Raising a lower bound with dressed operators: 3 electrons in 7 orbitals of the ketenyl radical

The ketenyl radical (C₂HO, SMILES [CH]=C=O, with its heavy atoms numbered from the left). Bond lengths in Å: C1–C2 1.25; C2–O 1.18. We keep 3 electrons in 7 localized ROHF/cc-pVDZ orbitals of the doublet, and freeze the other 18. Filled in the mean field: 1 = π(C2–O). Half filled: 2 = p(C1) + p(C2) − p(O). Empty: 3 = π*(C1–C2–O), 4 = outer π(C2–O), 5 = outer π(C1–C2–O), 6 = outer π′(C2–O), 7 = outer δ(C2–O). Outer orbitals lie beyond the valence shells.

Let a_p and b_p remove an up and a down electron from orbital p, and E_pq = a_p†a_q + b_p†b_q. Then H = Σ h_pq E_pq + ½ Σ (pq|rs) (E_pq E_rs − δ_qr E_ps) is defined by these rounded integrals, with h_pq = h_qp and (pq|rs) = (qp|rs) = (rs|pq). Any others are set to zero. That can drop small repulsion integrals, apart from their mean field, which we add to h. With that and the rounding, this H is only a model of the active space. Energies are in millihartree.
h11 = −1487, h22 = −1038, h33 = −853, h44 = −171, h55 = −116, h66 = 302, h77 = 576, h12 = 49, h13 = −25, h14 = 139, h15 = −29, h16 = −55, h23 = 167, h24 = −21, h25 = 79, h26 = 33, h34 = 30, h35 = −69, h36 = 60, h45 = −168, h46 = 118, h56 = −27
(11|11) = 587, (11|22) = 339, (11|33) = 461, (11|44) = 497, (11|55) = 334, (11|66) = 504, (11|77) = 568, (22|22) = 460, (22|33) = 422, (22|44) = 311, (22|55) = 365, (22|66) = 361, (22|77) = 327, (33|33) = 507, (33|44) = 399, (33|55) = 363, (33|66) = 447, (33|77) = 436, (44|44) = 453, (44|55) = 314, (44|66) = 422, (44|77) = 475, (55|55) = 328, (55|66) = 332, (55|77) = 323, (66|66) = 489, (66|77) = 490, (77|77) = 579
(12|12) = 73, (13|13) = 102, (14|14) = 82, (15|15) = 27, (16|16) = 63, (17|17) = 89, (23|23) = 105, (24|24) = 28, (25|25) = 55, (26|26) = 30, (27|27) = 18, (34|34) = 52, (35|35) = 42, (36|36) = 40, (37|37) = 25, (45|45) = 69, (46|46) = 17, (47|47) = 19, (67|67) = 15
(11|12) = −93, (11|13) = 49, (11|14) = −107, (11|15) = 29, (11|16) = 47, (11|23) = −117, (11|24) = 25, (11|25) = −53, (11|26) = −17, (11|34) = −56, (11|35) = 65, (11|36) = −68, (11|45) = −92, (11|56) = −18, (22|12) = 43, (22|14) = −48, (22|23) = 56, (22|24) = −16, (22|25) = −85, (22|26) = −19, (22|35) = −23, (22|36) = 26, (22|45) = 29, (22|46) = 33, (33|13) = −42, (33|14) = −81, (33|16) = 37, (33|23) = −39, (33|24) = −15, (33|25) = −81, (33|26) = −26, (33|34) = 15, (33|35) = 30, (33|36) = −20, (33|46) = 25, (33|56) = −16, (44|12) = −73, (44|13) = 45, (44|14) = −79, (44|15) = 25, (44|16) = 18, (44|23) = −91, (44|24) = 19, (44|25) = −42, (44|34) = −47, (44|35) = 48, (44|36) = −49, (44|45) = −80, (55|14) = −39, (55|25) = −51, (55|46) = 16, (66|12) = −39, (66|14) = −74, (66|16) = 51, (66|23) = −73, (66|25) = −52, (66|26) = −28, (66|34) = −18, (66|35) = 41, (66|36) = −46, (66|45) = −40, (77|12) = −92, (77|13) = 51, (77|14) = −84, (77|15) = 23, (77|16) = 39, (77|23) = −111, (77|24) = 20, (77|25) = −43, (77|34) = −51, (77|35) = 53, (77|36) = −66, (77|45) = −86, (77|56) = −16
(12|13) = −68, (12|14) = 30, (12|15) = −27, (12|23) = 48, (12|24) = −31, (12|26) = −17, (12|34) = 47, (12|35) = −25, (12|36) = 35, (12|45) = 66, (13|14) = −32, (13|15) = 34, (13|16) = −25, (13|24) = 38, (13|26) = 27, (13|34) = −60, (13|45) = −64, (14|15) = −29, (14|23) = 35, (14|24) = −24, (14|25) = 32, (14|34) = 30, (14|35) = −35, (14|45) = 30, (15|23) = −15, (15|24) = 25, (15|34) = −32, (15|45) = −23, (17|27) = −24, (17|37) = 16, (23|25) = −19, (23|26) = 15, (23|34) = 15, (23|35) = −54, (23|36) = 43, (23|45) = 43, (24|34) = −32, (24|45) = −26, (26|45) = −16, (27|37) = −18, (34|36) = 15, (34|45) = 44, (35|36) = −22, (35|45) = −22, (36|45) = 32

E₀ is the lowest energy of this finite-basis H for 3 electrons with total spin 1/2. ⟨H⟩ is linear in the moments γ_pq = ⟨E_pq⟩ and Γ(pq|rs) = ⟨E_pq E_rs⟩ − δ_qr γ_ps, the spin-free one- and two-electron reduced density matrices (RDMs). As H is real, we can take the state to be real, with γ_pq = γ_qp and Γ(pq|rs) = Γ(rs|pq) = Γ(qp|sr). Minimizing ⟨H⟩ over all values of the moments that meet a chosen set of necessary conditions is a semidefinite program, and gives a lower bound (the variational 2-RDM method, or bootstrap).

Our operators are the excitations E_pq, the triplet excitations M_pq = √6 b_p†a_q, the singlet pairs S_pq = b_q a_p + b_p a_q, the triplet pairs T_pq = √6 a_q a_p, the hole pairs S† and T†, and c_p = √2 a_p and c†. The square roots only clear fractions. Averaging a state over all directions of its spin leaves γ and Γ unchanged, so we always do so, for trial states too. Then γ and Γ determine the averages of our operators' products. Normal ordering gives
⟨E_pq†E_rs⟩ = δ_pr γ_qs + Γ(qp|rs)
⟨S_pq†S_rs⟩ = Γ(pr|qs) + Γ(ps|qr)
For holes, add 2δ_pq w_rs + 2δ_rs w_pq − δ_ps w_rq − δ_rq w_ps to each Γ(pq|rs), where w = δ − γ.

The N-representability conditions that we impose are:
- Sum rules, two for the number of electrons and one for the total spin: Σ γ_pp = 3, Σ_r Γ(pq|rr) = 2γ_pq and Σ Γ(pq|qp) = 0.
- Box bounds: 0 ≤ γ_pp ≤ 2, 0 ≤ Γ(pp|qq) ≤ 4, and any other γ is within ±1 and Γ within ±2.
- ⟨A†A⟩ ≥ 0 for each single operator A above.
- The square O†O has ⟨O†O⟩ ≥ 0 for every real combination O of the operators in a chosen basis, so that their moment matrix ⟨A†B⟩ is positive semidefinite. It has a block for each type of operator, and the constant 1 counts as type E. Complete blocks give the P (S, T), Q (S†, T†) and G (E, M) conditions.

This H is small enough to diagonalize, so we do that first. To make a trial state, we take the main kets of the exact lowest state, and optimize and round their amplitudes. This trial state, which we don't normalize, gives an upper bound. In its kets, pq creates the singlet pair a_p†b_q† + a_q†b_p†, pp creates a_p†b_p†, and a lone p creates a_p†.
ψ = 200|11 2⟩ − 19|33 2⟩ − 18|22 1⟩ + 18|23 1⟩ − 14|22 3⟩ + 6|13 2⟩ + 5|12 4⟩ + 5|34 1⟩ − 5|44 2⟩ + 4|22 4⟩ − 4|22 5⟩ − 4|35 2⟩ − 4|77 2⟩ + 3|11 4⟩ + 3|34 2⟩ + 3|45 1⟩ − 3|66 2⟩ − 2|13 6⟩ − 2|26 1⟩ + 2|36 2⟩ − 2|55 2⟩ − |13 5⟩ − |33 4⟩ + |45 2⟩ − |77 1⟩
Its energy is U ≈ −2855.422, and its correlation energy, counted from its first ket, is 35. The orbitals hold 1.94, 1.01, 0.04, 0.01, 0.00, 0.00 and 0.00 electrons. By the gap we mean U minus the lower bound, and by a gain or loss a rise or fall of the lower bound. We also solve with complete blocks beforehand, and use that bound and E₀ to judge our progress and decide when to stop.

We start with these operators in the basis:
Complete blocks: M, T, T†
The bound is then −3105.9.

The solver's cost grows with the size of the moment matrix, so here we add dressed operators: fixed combinations of up to 7 terms, each of which takes only one row. To find candidates, we take the matrix that each block would have if it were complete, as 1 − θ times its value at the minimizer plus θ times its value in ψ. We search it for small submatrices with a negative eigenvalue, and round the lowest eigenvectors of the most promising. There are three ways to use each: imposing only its own square, adding it to the basis as one operator, so that it can mix with the others in its block, and adding each of its terms separately. Each way includes the one before. At each step we try each candidate as one operator, and keep the one that gains most. Afterwards we compare the three ways for the winner and a random sample of the others. Choices are made before rounding, and ties or very near ties are broken arbitrarily. Gains, losses and computed bounds follow from the rounded gaps, so a very small gain or loss shows as zero. Moments, matrix entries, weights and other diagnostics are each rounded from unrounded values, so they can disagree in the last digits, or show as zero when small. Numbers are computed in floating point unless they are called proved. Proved bounds are rounded outwards, and the windows between them come from the printed numbers, as do percentages. By the minimizer we mean the optimal moments, taken near their analytic centre if they aren't unique.

The dual solution is a certificate: it writes ⟨H⟩ as the bound plus nonnegative terms, such as weighted squares. A term's slack is its value in ψ, so the slacks add up to the gap and show where the bound, or ψ, falls short. In a tight certificate, an operator's square can therefore have a large weight only if the operator nearly annihilates ψ. A certificate's split into squares isn't unique, so squares that we quote in different places can come from different splits. If a square averages to −v at the minimizer, forcing it up to zero should raise the bound by about kv²/2, where k is its stiffness. A new operator often gains more than that, since it allows other squares too. One extra solve gives the stiffness of every square: 1/k = gᵀ(∇²Φ)⁻¹g, where g is the gradient of that average with respect to the independent moments, and Φ = −μ Σ log det is the interior-point solver's barrier, summed over the blocks and scalar inequalities, at the central path's point with μ = gap/200.

Step 1. The gap is 250.5. We try 13 candidates, and show 5.
Terms with most slack, taking at most one from each block: the square of M13 − 0.82 M22 − 0.75 M14 + 0.58 M23 + … with weight 52 has 123.
The off-diagonal moments that lower the minimizer's energy most, relative to ψ, are Γ(22|23) = −0.53 (−0.02 in ψ; coefficient 112 in ⟨H⟩, counting every term with this moment), Γ(23|23) = −0.48 (0.00 in ψ; coefficient 105 in ⟨H⟩), Γ(11|12) = 0.29 (0.09 in ψ; coefficient −186 in ⟨H⟩) and Γ(11|23) = 0.14 (−0.01 in ψ; coefficient −234 in ⟨H⟩).
The minimizer has Γ(11|11) = 0.99 (1.92 in ψ), Γ(12|12) = −0.33 (0.00 in ψ; coefficient 73 in ⟨H⟩), Γ(23|23) = −0.48 (0.00 in ψ; coefficient 105 in ⟨H⟩), γ11 = 1.28, γ22 = 0.95, γ33 = 0.45, Γ(13|13) = −0.46, Γ(22|22) = 0.28 and Γ(33|33) = 0.23. For O = S22† + 0.9 S11† + 0.6 S33†,
⟨O†O⟩ = [4 − 4γ22 + 2Γ(22|22)] + 0.81[4 − 4γ11 + 2Γ(11|11)] + 0.36[4 − 4γ33 + 2Γ(33|33)] + 3.6Γ(12|12) + 2.4Γ(23|23) + 2.16Γ(13|13) = 0.76 + 0.70 + 0.96 − 1.19 − 1.15 − 0.99 = −0.91, against 1.1 in ψ.
θ | O | ⟨O†O⟩ | in ψ | k | kv²/2 | gain from its square | as one operator | as separate terms
0 | E23 + 0.8 E22 + 0.7 E32 − 0.5 E11 + 0.5 E12 + 0.5 E21 | −2.5 | 0.63 | 26 | 81 | 69.0 | 69.0 | 76.3
0.7 | E23 + 0.8 E22 + 0.5 E12 − 0.4 E11 + 0.4 E32 + 0.2 E21 | −1.7 | 0.15 | 66 | 95 | 67.0 | 67.0 | 76.3
0 | S22 + S33 + 0.7 S44 + 0.6 S11 + 0.6 S55 | −4.2 | 0.94 | 13 | 115 | 68.7 | 68.7 | 73.1
0.7 | S22 + 0.9 S23 + 0.6 S33 − 0.4 S25 + 0.3 S55 | −2.9 | 0.01 | 30 | 126 | 72.7 | 72.7 | 84.6
0 | S22† + 0.9 S11† + 0.6 S33† | −0.91 | 1.1 | 48 | 20 | 14.5 | 14.5 | 15.0
We keep S22 + 0.9 S23 + 0.6 S33 − 0.4 S25 + 0.3 S55. Since S55 takes an electron from the nearly empty outer π(C1–C2–O), it nearly annihilates ψ, and its square averages to only 0.0004 there.

Step 2. The gap is 177.8. We try 15 candidates, and show 4.
Slack in each block or other part of the certificate, leaving out any that rounds to zero: single operators 1, M 167, S 1, T 9.
Terms with most slack: the square of M13 − 0.67 M14 − 0.61 M22 + 0.44 M77 + … with weight 65 has 85.
Off the diagonal, the energy is lowered most by Γ(11|12) = 0.31 (0.09 in ψ; coefficient −186 in ⟨H⟩), Γ(12|31) = 0.23 (0.01 in ψ; coefficient −136 in ⟨H⟩), Γ(12|12) = −0.37 (0.00 in ψ; coefficient 73 in ⟨H⟩) and Γ(23|23) = −0.24 (0.00 in ψ; coefficient 105 in ⟨H⟩).
The minimizer has Γ(13|31) = −0.20 (−0.01 in ψ; coefficient 102 in ⟨H⟩) and Γ(14|32) = −0.08 (0.00 in ψ; coefficient 70 in ⟨H⟩). For A = S13, B = S14, C = S15 and D = S24,
⟨A†A⟩ = Γ(11|33) + Γ(13|31) = 0
⟨A†B⟩ = Γ(11|34) + Γ(13|41) = 0.11, ⟨B†B⟩ = Γ(11|44) + Γ(14|41) = 0
⟨A†C⟩ = Γ(11|35) + Γ(13|51) = −0.08, ⟨B†C⟩ = Γ(11|45) + Γ(14|51) = 0.09, ⟨C†C⟩ = Γ(11|55) + Γ(15|51) = 0
⟨A†D⟩ = Γ(12|34) + Γ(14|32) = −0.11, ⟨B†D⟩ = Γ(12|44) + Γ(14|42) = 0.05, ⟨C†D⟩ = Γ(12|54) + Γ(14|52) = −0.07, ⟨D†D⟩ = Γ(22|44) + Γ(24|42) = 0
So O = A − 0.9B + 0.8C + 0.8D has ⟨O†O⟩ = −0.79, against 0.001 in ψ.
θ | O | ⟨O†O⟩ | in ψ | k | kv²/2 | gain from its square | as one operator | as separate terms
0 | E13 − 0.7 E12 − 0.6 E21 + 0.5 E11 − 0.5 E22 | −0.57 | 0.55 | 72 | 12 | 14.8 | 14.8 | 17.2
0.7 | S33 + S44 + 0.5 S22 + 0.2 S11 | −0.83 | 0.038 | 21 | 7.2 | 9.6 | 11.6 | 32.8
0 | S13 − 0.9 S14 + 0.8 S15 + 0.8 S24 | −0.79 | 0.001 | 87 | 27 | 41.6 | 43.6 | 50.6
0 | S13 − 0.8 S14 + 0.8 S15 + 0.8 S24 − 0.7 S34 | −1.1 | <0.01 | 53 | 32 | 45.4 | 46.9 | 55.0
We keep S13 − 0.8 S14 + 0.8 S15 + 0.8 S24 − 0.7 S34. Since S34 takes an electron from the nearly empty outer π(C2–O), it nearly annihilates ψ, and its square averages to only 0.0033 there.

Step 3. The gap is 130.9. We try 14 candidates, and show 5.
Slack by part: single operators 1, M 125, S 1, T 4.
Terms with most slack: the square of M13 + 0.74 M21 + 0.67 M23 − 0.54 M22 + … with weight 38 has 73.
The minimizer has Γ(12|12) = −0.41 (0.00 in ψ; coefficient 73 in ⟨H⟩) and Γ(11|11) = 1.26 (1.92 in ψ). For A = S11†, B = S22†, C = S13† and D = S33†,
⟨A†A⟩ = 4 − 4γ11 + 2Γ(11|11) = 0.25
⟨A†B⟩ = 2Γ(12|12) = −0.83, ⟨B†B⟩ = 4 − 4γ22 + 2Γ(22|22) = 0.17
⟨A†C⟩ = −2γ13 + 2Γ(11|13) = −0.28, ⟨B†C⟩ = 2Γ(12|32) = −0.08, ⟨C†C⟩ = 2 − γ11 − γ33 + Γ(11|33) + Γ(13|31) = 0.28
⟨A†D⟩ = 2Γ(13|13) = −0.54, ⟨B†D⟩ = 2Γ(23|23) = −0.32, ⟨C†D⟩ = −2γ13 + 2Γ(13|33) = −0.02, ⟨D†D⟩ = 4 − 4γ33 + 2Γ(33|33) = 3.59
So O = A + B + 0.3C + 0.2D has ⟨O†O⟩ = −1.6, against 0.08 in ψ.
θ | O | ⟨O†O⟩ | in ψ | k | kv²/2 | gain from its square | as one operator | as separate terms
0.7 | E23 + 0.8 E12 + 0.7 E22 − 0.4 E11 − 0.4 E13 + 0.3 E21 + 0.2 E32 | −1.0 | 0.08 | 64 | 32 | 37.9 | 37.9 | 57.4
0.7 | S33 + 0.9 S22 + 0.9 S23 + 0.9 S44 + 0.8 S13 + 0.7 S66 + 0.2 S11 | −1.1 | 0.04 | 10 | 6.1 | 10.2 | 11.5 | 38.3
0 | S11† + S22† + 0.3 S13† + 0.2 S33† | −1.6 | 0.08 | 33 | 42 | 32.6 | 32.6 | 44.8
0.7 | S11† + S22† + 0.4 S13† + 0.1 S33† | −1.6 | 0.04 | 35 | 45 | 32.8 | 32.8 | 44.8
0.7 | S22† + 0.9 S11† | −1.1 | 0.07 | 33 | 20 | 16.4 | 16.4 | 20.0
We keep E23 + 0.8 E12 + 0.7 E22 − 0.4 E11 − 0.4 E13 + 0.3 E21 + 0.2 E32. To see why E23 and E21 go together, note that E23|23 1⟩ = −2 E21|11 2⟩ and E23|13 2⟩ = E21|11 2⟩. In ψ, |23 1⟩, |13 2⟩ and |11 2⟩ have amplitudes 18, 6 and 200, so they cancel in E23 + 0.15 E21. Its square averages to 0.0077 in ψ, against 0.032 for E23 alone.

Step 4. The gap is 93.0. We try 15 candidates, and show 5.
Off the diagonal, the energy is lowered most by Γ(12|31) = 0.48 (0.01 in ψ; coefficient −136 in ⟨H⟩), Γ(11|12) = 0.33 (0.09 in ψ; coefficient −186 in ⟨H⟩) and Γ(23|23) = −0.42 (0.00 in ψ; coefficient 105 in ⟨H⟩).
The minimizer has Γ(23|23) = −0.42 (0.00 in ψ; coefficient 105 in ⟨H⟩), Γ(12|12) = −0.41 (0.00 in ψ; coefficient 73 in ⟨H⟩), Γ(11|11) = 1.02, Γ(13|13) = −0.28, Γ(22|22) = 0.75 and Γ(33|33) = 0.15. For O = S33 + 0.6 S22 + 0.4 S11,
⟨O†O⟩ = 2Γ(33|33) + 0.72Γ(22|22) + 0.32Γ(11|11) + 2.4Γ(23|23) + 1.6Γ(13|13) + 0.96Γ(12|12) = 0.30 + 0.54 + 0.33 − 1.01 − 0.45 − 0.39 = −0.68, against 0.38 in ψ.
θ | O | ⟨O†O⟩ | in ψ | k | kv²/2 | gain from its square | as one operator | as separate terms
0 | S33 + 0.6 S22 + 0.4 S11 | −0.68 | 0.38 | 41 | 9.5 | 8.7 | 10.0 | 27.3
0.7 | S33 + 0.6 S44 + 0.5 S22 − 0.4 S23 + 0.3 S55 + 0.2 S11 | −1.0 | 0.05 | 32 | 16 | 16.7 | 21.7 | 39.7
0.7 | S33 + 0.5 S22 + 0.2 S11 | −0.48 | 0.055 | 66 | 7.6 | 8.1 | 12.8 | 27.3
0 | S11† + 0.7 S22† + 0.3 S33† | −0.92 | 0.20 | 52 | 22 | 13.5 | 13.5 | 14.1
0.7 | S11† + 0.5 S22† − 0.2 S12† − 0.2 S23† + 0.1 S33† | −0.76 | 0.021 | 94 | 27 | 16.7 | 16.7 | 22.6
We keep S33 + 0.6 S44 + 0.5 S22 − 0.4 S23 + 0.3 S55 + 0.2 S11. Note that S33|33 2⟩ = S11|11 2⟩. These kets have amplitudes −19 and 200 in ψ, so they cancel in S33 + 0.095 S11. Its square averages to 0.00005 in ψ, against 0.035 for S33 alone.

Step 5. The gap is 71.3. We try 14 candidates, and show 5.
Slack by part: single operators 1, E 7, M 55, S 3, T 5.
Terms with most slack: the square of M14 − 0.76 M15 − 0.71 M34 − 0.63 M13 + … with weight 40 has 22; the square of E23 + 0.8 E12 + 0.7 E22 − 0.4 E11 + … with weight 84 has 7.
The minimizer has Γ(11|11) = 1.32 (1.92 in ψ), Γ(12|12) = −0.38 (0.00 in ψ; coefficient 73 in ⟨H⟩), γ11 = 1.59, γ22 = 1.10 and Γ(22|22) = 0.58. For O = S11† + 0.7 S22†,
⟨O†O⟩ = [4 − 4γ11 + 2Γ(11|11)] + 0.49[4 − 4γ22 + 2Γ(22|22)] + 2.8Γ(12|12) = 0.28 + 0.37 − 1.06 = −0.41, against 0.073 in ψ.
θ | O | ⟨O†O⟩ | in ψ | k | kv²/2 | gain from its square | as one operator | as separate terms
0 | E13 − 0.6 E12 − 0.4 E21 + 0.3 E11 + 0.3 E31 − 0.2 E22 | −0.33 | 0.29 | 54 | 2.9 | 3.8 | 5.1 | 9.1
0.7 | S23 + 0.5 S33 + 0.4 S22 | −0.22 | 0.008 | 150 | 3.6 | 2.8 | 5.2 | 14.4
0 | S11† + 0.7 S22† | −0.41 | 0.073 | 65 | 5.5 | 4.3 | 4.3 | 4.4
0.7 | S11† + 0.7 S22† − 0.2 S14† − 0.2 S23† + 0.1 S33† | −0.67 | 0.022 | 58 | 13 | 9.0 | 9.0 | 10.7
0.7 | S11† + 0.7 S22† + 0.1 S33† | −0.53 | 0.039 | 64 | 9.0 | 6.5 | 6.5 | 7.3
We keep S11† + 0.7 S22† − 0.2 S14† − 0.2 S23† + 0.1 S33†. Note that S11†|33 2⟩ = S33†|11 2⟩. These kets have amplitudes −19 and 200 in ψ, so they cancel in S11† + 0.095 S33†. Its square averages to 0.033 in ψ, against 0.068 for S11† alone.

Step 6. The gap is 62.3. We try 14 candidates, and show 4.
Off the diagonal, the energy is lowered most by Γ(11|12) = 0.29 (0.09 in ψ; coefficient −186 in ⟨H⟩), Γ(13|31) = −0.20 (−0.01 in ψ; coefficient 102 in ⟨H⟩) and Γ(22|23) = −0.19 (−0.02 in ψ; coefficient 112 in ⟨H⟩).
The minimizer has Γ(22|23) = −0.19 (−0.02 in ψ; coefficient 112 in ⟨H⟩), Γ(23|35) = 0.05 (0.00 in ψ; coefficient −108 in ⟨H⟩), Γ(22|22) = 0.56, Γ(22|33) = 0.02, Γ(23|25) = 0.05, Γ(23|32) = −0.02, Γ(25|33) = 0.01, Γ(33|55) = 0.02 and Γ(35|53) = −0.02. For O = S23 − 0.6 S35 + 0.3 S22,
⟨O†O⟩ = [Γ(22|33) + Γ(23|32)] + 0.36[Γ(33|55) + Γ(35|53)] + 0.18Γ(22|22) − 1.2[Γ(23|35) + Γ(25|33)] + 1.2Γ(22|23) − 0.72Γ(23|25) = 0.00 + 0.00 + 0.10 − 0.07 − 0.23 − 0.04 = −0.24, against 0.020 in ψ.
θ | O | ⟨O†O⟩ | in ψ | k | kv²/2 | gain from its square | as one operator | as separate terms
0.7 | S23 + 0.4 S22 + 0.4 S33 | −0.20 | 0.007 | 180 | 3.6 | 1.8 | 3.9 | 14.3
0 | S23 − 0.6 S35 + 0.3 S22 | −0.24 | 0.020 | 240 | 6.9 | 3.7 | 7.4 | 11.3
0 | S23 + 0.8 S14 − 0.6 S35 | −0.22 | 0.029 | 220 | 5.3 | 2.7 | 8.1 | 17.0
0 | S12† − 0.8 S11† − 0.6 S13† + 0.3 S14† + 0.3 S23† + 0.1 S34† | −0.54 | 0.052 | 56 | 8.2 | 8.8 | 8.9 | 11.0
We keep S12† − 0.8 S11† − 0.6 S13† + 0.3 S14† + 0.3 S23† + 0.1 S34†. Note that S12†|23 1⟩ = −S23†|11 2⟩ and S12†|13 2⟩ = −S23†|11 2⟩. In ψ, |23 1⟩, |13 2⟩ and |11 2⟩ have amplitudes 18, 6 and 200, so they cancel in S12† + 0.12 S23†. Its square averages to 0.013 in ψ, against 0.030 for S12† alone.

Step 7. The gap is 53.4. We try 13 candidates, and show 5.
Slack by part: single operators 1, E 3, M 41, S 3, S† 2, T 3.
Terms with most slack: the square of M14 − 0.68 M13 − 0.53 M15 + 0.48 M16 + … with weight 70 has 15.
The minimizer has Γ(34|53) = 0.027 (0.000 in ψ; coefficient 0 in ⟨H⟩), Γ(24|43) = −0.031 (−0.001 in ψ; coefficient −64 in ⟨H⟩), Γ(34|43) = −0.029 (0.002 in ψ; coefficient 52 in ⟨H⟩), γ44 = 0.038, γ45 = 0.005, γ55 = 0.02, Γ(24|42) = −0.03, Γ(24|53) = 0.016 and Γ(35|53) = −0.02. For O = E34 − E35 + 0.9 E24,
⟨O†O⟩ = [γ44 + Γ(34|43)] + [γ55 + Γ(35|53)] + 0.81[γ44 + Γ(24|42)] − 2[γ45 + Γ(34|53)] + 1.8Γ(24|43) − 1.8Γ(24|53) = 0.009 + 0.000 + 0.006 − 0.064 − 0.056 − 0.029 = −0.134, against 0.013 in ψ.
θ | O | ⟨O†O⟩ | in ψ | k | kv²/2 | gain from its square | as one operator | as separate terms
0 | E34 + 0.9 E24 − 0.9 E35 − 0.7 E25 + 0.6 E36 + 0.5 E26 | −0.31 | 0.015 | 45 | 2.2 | 2.5 | 3.2 | 12.2
0 | E34 − E35 + 0.9 E24 | −0.13 | 0.013 | 110 | 0.9 | 1.2 | 1.3 | 9.3
0.7 | E35 − 0.8 E34 − 0.4 E33 | −0.081 | 0.0036 | 480 | 1.6 | 2.1 | 9.2 | 9.4
0 | S14 + S25 | −0.084 | 0.0003 | 920 | 3.2 | 5.8 | 12.2 | 15.2
0 | S11† + 0.9 S22† + 0.2 S33† + 0.1 S44† | −0.064 | 0.11 | 150 | 0.3 | 0.6 | 2.2 | 3.1
We keep S14 + S25.

Step 8. The gap is 41.2. We try 14 candidates, and show 5.
Off the diagonal, the energy is lowered most by Γ(11|12) = 0.22 (0.09 in ψ; coefficient −186 in ⟨H⟩), γ23 = −0.051 (−0.021 in ψ; coefficient 334 in ⟨H⟩) and Γ(13|13) = −0.27 (−0.18 in ψ; coefficient 102 in ⟨H⟩).
The minimizer has Γ(34|53) = 0.011 (0.000 in ψ; coefficient 0 in ⟨H⟩) and Γ(34|63) = −0.014 (0.001 in ψ; coefficient 30 in ⟨H⟩). For A = E34, B = E35, C = E36 and D = E33,
⟨A†A⟩ = γ44 + Γ(34|43) = 0.008
⟨A†B⟩ = γ45 + Γ(34|53) = 0.010, ⟨B†B⟩ = γ55 + Γ(35|53) = 0
⟨A†C⟩ = γ46 + Γ(34|63) = −0.018, ⟨B†C⟩ = γ56 + Γ(35|63) = 0.002, ⟨C†C⟩ = γ66 + Γ(36|63) = 0
⟨A†D⟩ = γ34 + Γ(33|34) = −0.039, ⟨B†D⟩ = γ35 + Γ(33|35) = 0.035, ⟨C†D⟩ = γ36 + Γ(33|36) = −0.01, ⟨D†D⟩ = γ33 + Γ(33|33) = 0.15
So O = A − 0.9B + 0.7C + 0.4D has ⟨O†O⟩ = −0.076, against 0.0052 in ψ.
θ | O | ⟨O†O⟩ | in ψ | k | kv²/2 | gain from its square | as one operator | as separate terms
0 | E24 − 0.9 E23 − 0.7 E12 − 0.6 E22 + 0.4 E11 − 0.2 E21 − 0.2 E32 | −0.13 | 0.059 | 100 | 0.8 | 1.3 | 1.9 | 2.3
0 | E34 − 0.9 E35 + 0.7 E36 + 0.4 E33 | −0.076 | 0.0052 | 270 | 0.8 | 0.9 | 4.1 | 4.4
0.7 | E34 + E36 − 0.9 E35 + 0.6 E22 + 0.6 E23 + 0.4 E12 − 0.3 E11 | −0.16 | 0.008 | 120 | 1.5 | 2.1 | 3.7 | 5.3
0 | S33 + S66 + 0.9 S44 + 0.9 S77 + 0.6 S22 + 0.3 S11 | −0.64 | 0.11 | 21 | 4.3 | 4.9 | 5.6 | 11.3
0 | S33 + 0.9 S44 + 0.9 S77 + 0.4 S22 + 0.3 S11 | −0.32 | 0.11 | 47 | 2.4 | 2.7 | 3.8 | 8.9
We keep S33 + S66 + 0.9 S44 + 0.9 S77 + 0.6 S22 + 0.3 S11.

Step 9. The gap is 35.6. We try 15 candidates, and show 4.
Terms with most slack: the square of M14 − 0.68 M13 + 0.58 M16 − 0.4 M15 + … with weight 90 has 7; the square of S23 − 0.93 S44 − 0.91 S33 + 0.91 S14 + … with weight 23 has 2.7; the square of E23 + 0.8 E12 + 0.7 E22 − 0.4 E11 + … with weight 31 has 2.6.
The minimizer has Γ(14|25) = −0.10 (−0.01 in ψ; coefficient 64 in ⟨H⟩) and Γ(44|45) = 0.011 (0.000 in ψ; coefficient −160 in ⟨H⟩). For A = S45, B = S34, C = S44 and D = S12,
⟨A†A⟩ = Γ(44|55) + Γ(45|54) = 0
⟨A†B⟩ = Γ(34|45) + Γ(35|44) = −0.010, ⟨B†B⟩ = Γ(33|44) + Γ(34|43) = 0.00
⟨A†C⟩ = 2Γ(44|45) = 0.022, ⟨B†C⟩ = 2Γ(34|44) = 0.009, ⟨C†C⟩ = 2Γ(44|44) = 0
⟨A†D⟩ = Γ(14|25) + Γ(15|24) = −0.11, ⟨B†D⟩ = Γ(13|24) + Γ(14|23) = −0.12, ⟨C†D⟩ = 2Γ(14|24) = 0.01, ⟨D†D⟩ = Γ(11|22) + Γ(12|21) = 1.01
So O = A + 0.9B − 0.7C + 0.2D has ⟨O†O⟩ = −0.11, against 0.023 in ψ.
θ | O | ⟨O†O⟩ | in ψ | k | kv²/2 | gain from its square | as one operator | as separate terms
0.7 | E24 + 0.9 E26 + 0.8 E13 − 0.1 E21 + 0.1 E31 | −0.079 | 0.0046 | 340 | 1.1 | 1.3 | 1.9 | 3.8
0 | S35 − 0.8 S22 − 0.8 S23 − 0.7 S36 − 0.7 S55 − 0.5 S33 | −0.41 | 0.002 | 30 | 2.5 | 3.0 | 3.6 | 9.1
0 | S45 + 0.9 S34 − 0.7 S44 + 0.2 S12 | −0.11 | 0.023 | 250 | 1.5 | 2.4 | 4.7 | 8.6
0 | S35 − 0.8 S22 − 0.7 S23 − 0.7 S36 − 0.7 S55 | −0.32 | 0.012 | 33 | 1.7 | 1.9 | 2.9 | 7.5
We keep S45 + 0.9 S34 − 0.7 S44 + 0.2 S12.

Step 10. The gap is 30.9. We try 15 candidates, and show 6.
The minimizer has Γ(15|23) = 0.10 (0.00 in ψ; coefficient −30 in ⟨H⟩) and Γ(25|33) = 0.014 (−0.001 in ψ; coefficient −162 in ⟨H⟩). For A = S23, B = S35, C = S12 and D = S11,
⟨A†A⟩ = Γ(22|33) + Γ(23|32) = 0.043
⟨A†B⟩ = Γ(23|35) + Γ(25|33) = 0.026, ⟨B†B⟩ = Γ(33|55) + Γ(35|53) = 0.001
⟨A†C⟩ = Γ(12|23) + Γ(13|22) = −0.20, ⟨B†C⟩ = Γ(13|25) + Γ(15|23) = 0.01, ⟨C†C⟩ = Γ(11|22) + Γ(12|21) = 0.99
⟨A†D⟩ = 2Γ(12|13) = 0.16, ⟨B†D⟩ = 2Γ(13|15) = −0.16, ⟨C†D⟩ = 2Γ(11|12) = 0.35, ⟨D†D⟩ = 2Γ(11|11) = 3.58
So O = A − 0.9B + 0.2C − 0.1D has ⟨O†O⟩ = −0.086, against 0.014 in ψ.
θ | O | ⟨O†O⟩ | in ψ | k | kv²/2 | gain from its square | as one operator | as separate terms
0 | E13 + 0.8 E24 + 0.7 E26 − 0.2 E21 + 0.2 E31 + 0.1 E52 | −0.085 | 0.036 | 390 | 1.4 | 1.7 | 1.9 | 4.3
0.7 | S35 − 0.7 S23 − 0.5 S22 | −0.13 | 0.008 | 180 | 1.5 | 1.5 | 3.4 | 7.6
0 | S35 − 0.7 S23 − 0.6 S22 | −0.13 | 0.008 | 130 | 1.1 | 1.2 | 3.2 | 7.6
0 | S23 − 0.9 S35 + 0.2 S12 − 0.1 S11 | −0.086 | 0.014 | 290 | 1.1 | 1.6 | 5.1 | 9.9
0.7 | S13† − 0.8 S12† + 0.4 S11† − 0.4 S14† + 0.3 S15† − 0.06 S23† − 0.04 S34† | −0.042 | 0.013 | 600 | 0.5 | 0.8 | 2.0 | 2.3
0.7 | S13† − 0.7 S12† + 0.3 S11† − 0.3 S14† + 0.2 S15† − 0.04 S34† | −0.029 | 0.010 | 710 | 0.3 | 0.5 | 1.8 | 2.3
We keep S23 − 0.9 S35 + 0.2 S12 − 0.1 S11. Note that S23|23 1⟩ = −2 S12|11 2⟩ and S23|13 2⟩ = S12|11 2⟩. In ψ, |23 1⟩, |13 2⟩ and |11 2⟩ have amplitudes 18, 6 and 200, so they cancel in S23 + 0.15 S12. Its square averages to 0.013 in ψ, against 0.036 for S23 alone.

Step 11. The gap is 25.77. We try 15 candidates, and show 6.
Slack by part: box bounds 0.1, single operators 0.9, E 0.8, M 16.7, S 1.8, S† 3.4, T 2.1.
Terms with most slack: the square of M16 − 0.56 M13 + 0.41 M26 + 0.32 M14 + … with weight 102 has 4.2; the square of S11† − 0.95 S12† + 0.57 S13† − 0.33 S14† + … with weight 54 has 3.0; the square of S23 − 0.76 S44 + 0.4 S45 + 0.38 S25 + … with weight 43 has 1.3.
Off the diagonal, the energy is lowered most by Γ(11|12) = 0.16 (0.09 in ψ; coefficient −186 in ⟨H⟩), Γ(13|13) = −0.30 (−0.18 in ψ; coefficient 102 in ⟨H⟩), γ23 = −0.042 (−0.021 in ψ; coefficient 334 in ⟨H⟩) and Γ(11|13) = −0.07 (−0.03 in ψ; coefficient 98 in ⟨H⟩).
θ | O | ⟨O†O⟩ | in ψ | k | kv²/2 | gain from its square | as one operator | as separate terms
0 | E12 − E15 + 0.6 E22 − 0.4 E11 + 0.3 E32 | −0.072 | 0.078 | 180 | 0.47 | 0.59 | 1.09 | 1.39
0 | S22 + S36 + 0.6 S23 | −0.16 | 0.018 | 29 | 0.37 | 0.40 | 2.36 | 4.53
0.7 | S22 + 0.8 S36 + 0.6 S55 + 0.4 S13 + 0.4 S23 − 0.1 S12 | −0.22 | 0.010 | 34 | 0.82 | 0.85 | 2.16 | 7.46
0 | S24 + S25 | −0.026 | 0.0010 | 1200 | 0.41 | 0.66 | 1.13 | 2.25
0 | S11† − 0.9 S12† + 0.5 S13† − 0.2 S23† + 0.2 S24† + 0.1 S33† | −0.063 | 0.038 | 610 | 1.2 | 1.51 | 2.98 | 4.71
0.7 | S22† + 0.8 S12† + 0.1 S23† | −0.039 | 0.012 | 180 | 0.14 | 0.26 | 0.52 | 1.37
We keep S11† − 0.9 S12† + 0.5 S13† − 0.2 S23† + 0.2 S24† + 0.1 S33†.

Step 12. The gap is 22.79. We try 16 candidates, and show 5.
θ | O | ⟨O†O⟩ | in ψ | k | kv²/2 | gain from its square | as one operator | as separate terms
0.7 | E34 + 0.6 E22 + 0.6 E23 − 0.3 E11 + 0.3 E12 | −0.033 | 0.0056 | 980 | 0.53 | 0.83 | 1.22 | 1.39
0 | S22 + 0.9 S36 + 0.5 S23 + 0.5 S55 + 0.4 S13 | −0.23 | 0.020 | 32 | 0.85 | 0.86 | 2.52 | 6.80
0 | S36 + 0.6 S22 | −0.072 | 0.017 | 76 | 0.20 | 0.24 | 1.67 | 2.25
0.7 | S36 + 0.8 S22 + 0.7 S23 | −0.15 | 0.008 | 51 | 0.57 | 0.63 | 2.37 | 4.41
0.7 | S22† + 0.8 S13† + 0.7 S11† − 0.3 S14† + 0.2 S15† + 0.06 S33† + 0.02 S44† | −0.079 | 0.017 | 290 | 0.90 | 1.22 | 2.02 | 2.83
We keep S22 + 0.9 S36 + 0.5 S23 + 0.5 S55 + 0.4 S13.

Step 13. The gap is 20.27. We try 15 candidates, and show 6.
θ | O | ⟨O†O⟩ | in ψ | k | kv²/2 | gain from its square | as one operator | as separate terms
0 | E34 + 0.9 E22 + 0.9 E23 + 0.6 E12 − 0.5 E11 | −0.065 | 0.018 | 260 | 0.55 | 0.76 | 1.08 | 1.37
0 | E25 + E26 + 0.9 E13 + 0.2 E31 | −0.055 | 0.029 | 510 | 0.77 | 1.04 | 1.32 | 1.58
0 | S22 + 0.8 S13 + 0.6 S23 − 0.6 S66 + 0.5 S46 − 0.2 S12 | −0.12 | 0.017 | 34 | 0.24 | 0.24 | 0.84 | 4.60
0 | S13 + S23 + 0.9 S22 | −0.10 | 0.004 | 160 | 0.80 | 1.19 | 1.72 | 3.19
0 | S24 + 0.4 S23 | −0.019 | 0.0021 | 2700 | 0.49 | 0.80 | 2.07 | 2.68
0 | S22† + 0.7 S11† + 0.7 S13† + 0.1 S33† | −0.047 | 0.030 | 320 | 0.35 | 0.58 | 1.20 | 1.43
We keep S24 + 0.4 S23.

Step 14. The gap is 18.20. We try 16 candidates, and show 5.
Terms with most slack: the square of M16 + 0.77 M15 + 0.43 M13 + 0.29 M46 + … with weight 89 has 2.2; the square of S11† − 0.81 S12† + 0.47 S13† − 0.25 S23† + … with weight 83 has 1.7.
Off the diagonal, the energy is lowered most by Γ(11|12) = 0.14 (0.09 in ψ; coefficient −186 in ⟨H⟩), γ23 = −0.046 (−0.021 in ψ; coefficient 334 in ⟨H⟩) and Γ(13|13) = −0.26 (−0.18 in ψ; coefficient 102 in ⟨H⟩).
θ | O | ⟨O†O⟩ | in ψ | k | kv²/2 | gain from its square | as one operator | as separate terms
0 | E25 + 0.9 E26 + 0.7 E13 + 0.2 E31 | −0.042 | 0.034 | 690 | 0.61 | 0.79 | 1.33 | 1.52
0 | S22 − 0.6 S36 − 0.5 S66 + 0.4 S13 − 0.3 S12 − 0.3 S33 | −0.12 | 0.026 | 25 | 0.18 | 0.16 | 0.74 | 5.16
0 | S22 − 0.8 S36 − 0.3 S12 | −0.072 | 0.026 | 32 | 0.08 | 0.08 | 0.49 | 2.10
0 | S22 + 0.8 S23 + 0.7 S13 | −0.070 | 0.010 | 210 | 0.51 | 0.49 | 0.99 | 2.34
0.7 | S22† + 0.6 S13† + 0.5 S11† − 0.2 S14† + 0.1 S15† + 0.04 S33† | −0.042 | 0.013 | 370 | 0.33 | 0.40 | 0.82 | 1.61
We keep E25 + 0.9 E26 + 0.7 E13 + 0.2 E31.

Step 15. The gap is 16.87. We try 15 candidates, and show 4.
θ | O | ⟨O†O⟩ | in ψ | k | kv²/2 | gain from its square | as one operator | as separate terms
0 | E12 + 0.7 E22 + 0.7 E23 − 0.4 E11 + 0.2 E32 | −0.036 | 0.034 | 580 | 0.38 | 0.34 | 0.36 | 0.66
0.7 | E34 + E36 + 0.8 E22 + 0.8 E23 + 0.7 E12 − 0.42 E11 + 0.1 E32 | −0.078 | 0.010 | 390 | 1.2 | 1.36 | 1.38 | 2.02
0 | S77 + 0.03 S11 | −0.0035 | 0.00048 | 51000 | 0.31 | 0.31 | 0.85 | 1.96
0.7 | S22† + 0.6 S13† + 0.5 S11† − 0.2 S14† + 0.05 S33† | −0.046 | 0.014 | 350 | 0.37 | 0.42 | 0.82 | 1.10
We keep E34 + E36 + 0.8 E22 + 0.8 E23 + 0.7 E12 − 0.42 E11 + 0.1 E32.

Step 16. The gap is 15.49. We try 14 candidates, and show 4.
Slack by part: box bounds 0.1, single operators 0.6, E 1.2, M 7.8, S 2.3, S† 1.8, T 1.7.
θ | O | ⟨O†O⟩ | in ψ | k | kv²/2 | gain from its square | as one operator | as separate terms
0 | E12 − 0.9 E16 − 0.8 E15 + 0.4 E13 + 0.3 E32 − 0.06 E11 | −0.034 | 0.042 | 190 | 0.11 | 0.17 | 0.48 | 1.10
0.7 | E26 + 0.4 E13 + 0.3 E23 + 0.06 E31 | −0.010 | 0.0012 | 3600 | 0.18 | 0.31 | 0.44 | 0.63
0.7 | S55 + 0.4 S22 − 0.1 S12 | −0.027 | 0.0038 | 170 | 0.06 | 0.07 | 0.89 | 1.98
0 | S12† − 0.3 S11† + 0.2 S23† − 0.1 S24† | −0.013 | 0.017 | 690 | 0.06 | 0.07 | 0.38 | 0.83
We keep S55 + 0.4 S22 − 0.1 S12.

With 16 dressed operators, the bound is −2870.02 and the gap is 14.60. We stop here to keep the program small. The operators' squares alone would leave a gap of 38.5, and their separate terms (39 operators) would leave 6.04.
For comparison, a greedy search with up to 16 plain operators picks these, with the gap after each: S22 and S23 → 201.8; S33 → 185.7; S14 → 163.9; S15 → 143.0; S12 → 128.9; S11 and S44 → 110.1; S11†, S13† and S22† → 72.8; S25 → 62.1; S34 → 53.9; S12† → 46.0; S13 → 39.3; S55 → 33.7.

Completing every block, which gives all of P, Q and G, would leave a gap of 2.465. Adding the T1 and T2 conditions as well, ⟨O†O + OO†⟩ ≥ 0 for every cubic O, would leave 0.736.

The sum-of-squares certificate for the conditions that we chose, rounded to rational numbers and verified in exact arithmetic, proves E₀ ≥ −2870.03. These are some of its main squares:
weight | operator | slack
436 | M17 + 0.11 M27 − 0.07 M37 − 0.03 M71 + … | 0.4
318 | M16 + 0.08 M14 + 0.06 M26 + 0.06 M35 + … | 0.8
157 | M15 + 0.33 M24 + 0.16 M34 + 0.14 M13 + … | 0.6
125 | M14 + 0.23 M23 + 0.16 M77 + 0.16 M66 + … | 0.7
66 | M24 − 0.48 M34 + 0.27 M33 − 0.24 M25 + … | 0.5
53 | M13 + 0.27 M55 − 0.27 M33 − 0.18 M35 + … | 0.9

With the trial state, we have proved −2870.03 ≤ E₀ ≤ −2855.42, a window of 14.61, or 42% of ψ's correlation energy. Our earlier diagonalization gave E₀ ≈ −2856.12, so the lower bound is off by 13.91 and the upper by 0.70.